A strict-correlation bound on the ground state of three electrons hopping on 8 sites of a honeycomb lattice

A finite lattice model has three spin-polarized electrons, at most one per site. Along two unit vectors at 60°, the sites are A (1,0), B (2,0), C (2,1), D (0,2), E (1,2), F (1,3), G (0,4), H (0,5):

  A B
     C
  D E
     F
    G
     H

The Coulomb pair energy 60/r is rounded to w = 60, 35, 30, 23, 20, 17, 17, 14, 13 at squared distances r² = 1, 3, 4, 7, 9, 12, 13, 19, 21. An attraction −w to each of E and F (−90 on the site itself) gives the rounded site energies v = A −50, B −58, C −95, D −95, E −150, F −150, G −95, H −58. With n_i counting the particles on site i, the Hamiltonian is Ĥ = T + Σ v_i n_i + W, where W is the total repulsion and T hops with amplitude −t = −20 along the bonds AB, BC, CE, DE, EF, FG, GH. E₀ is its lowest eigenvalue.

Bounds are rounded outwards (lower ones down, upper ones up). Gaps come from the printed numbers.

The pair energies are
   B  C  D  E  F  G  H
A 60 35 35 30 20 17 13
B    60 30 35 23 17 14
C       35 60 35 23 17
D          60 35 30 20
E             60 35 23
F                60 35
G                   60

Upper bounds. Without hopping, a best configuration (list of occupied sites) is AEF, with repulsion 30 + 20 + 60 = 110 and site energy −350, so E₀ ≤ −240. A trial vector from diagonalizing 56 states gives E₀ ≤ −299.95, with ⟨n⟩ = A 0.19, B 0.44, C 0.38, D 0.24, E 0.69, F 0.66, G 0.34, H 0.07 (rounding makes them total 3.01). Gaps are relative to the 59.95 that hopping gains.

Lower bounds. For any potential u, Ĥ = (T + Σ (v_i + u_i) n_i) + (W − Σ u_i n_i). The first part describes free fermions, and is at least the sum of its lowest filled levels, which are rounded down here. The second is classical, and is at least its minimum over the 56 configurations.
1. Take u = 0. The filled levels sum to −177.62 − 143.00 − 102.18 = −422.80. The classical minimum is 64, at BDH. So E₀ ≥ −358.80 (gap 98%).
2. Take u = −v, which leaves bare hopping. The filled levels sum to −40.00 − 28.29 − 20.00 = −88.29. The classical minimum is 110 − 350 = −240, at AEF (tied with BEF, CEF, DEF, EFG and EFH). So E₀ ≥ −328.29 (gap 47%).
3. Take the mean field of the trial occupations, Σ_{j≠i} w_ij ⟨n_j⟩, rounded and shifted: u = (10, 8, 36, 30, 32, 21, 16, 0). The filled levels sum to −151.39 − 117.15 − 84.33 = −352.87. The classical minimum is 88 − 82 = 6, at CDG (tied with CDH). So E₀ ≥ −346.87 (gap 78%).
4. Maximize over u, which is Kohn–Sham theory with the strictly correlated functional, and round: u = (0, 8, 35, 26, 66, 58, 27, 8). The filled levels sum to −119.98 − 95.03 − 78.79 = −293.80. The classical minimum is 110 − 124 = −14, at AEF (tied with BEF, BEG, CDF, CFH and EFH). So E₀ ≥ −307.80 (gap 13%).

Before u is rounded, mixtures of the free ground states and of the classical minima share one density, A 0.19, B 0.42, C 0.39, D 0.31, E 0.61, F 0.62, G 0.38, H 0.08 (uncertified). The determinant of the filled levels is itself a trial state, with energy at most −298.2. The gap of 7.85 has two sources: the trial vector lies 1.36 above step 4's sum of levels and 6.49 above its classical minimum. Eight of the vector's likeliest configurations are
configuration | repulsion W | Σu | W − Σu above its minimum | probability
BEF | 35 + 23 + 60 = 118 | 132 | 0 | 0.192
CEF | 60 + 35 + 60 = 155 | 159 | 10 | 0.111
BEG | 35 + 17 + 35 = 87 | 101 | 0 | 0.109
AEF | 30 + 20 + 60 = 110 | 124 | 0 | 0.088
CDF | 35 + 35 + 35 = 105 | 119 | 0 | 0.079
CEG | 60 + 23 + 35 = 118 | 128 | 4 | 0.078
BDF | 30 + 23 + 35 = 88 | 92 | 10 | 0.060
AEG | 30 + 17 + 35 = 82 | 93 | 3 | 0.044

Changing the hopping, with u optimized anew and each gap relative to that hopping's gain:
t | E₀ ≥, with u = 0 | E₀ ≥, best u | E₀ ≤ | gap
1 | −331.1 | −241.790 | −241.550 | 15%
3 | −331.7 | −246.93 | −245.40 | 28%
10 | −338.3 | −269.72 | −264.40 | 22%
20 | −358.8 | −307.80 | −299.95 | 13%
30 | −389.1 | −348.60 | −339.88 | 8.7%
100 | −673.6 | −649.86 | −641.38 | 2.1%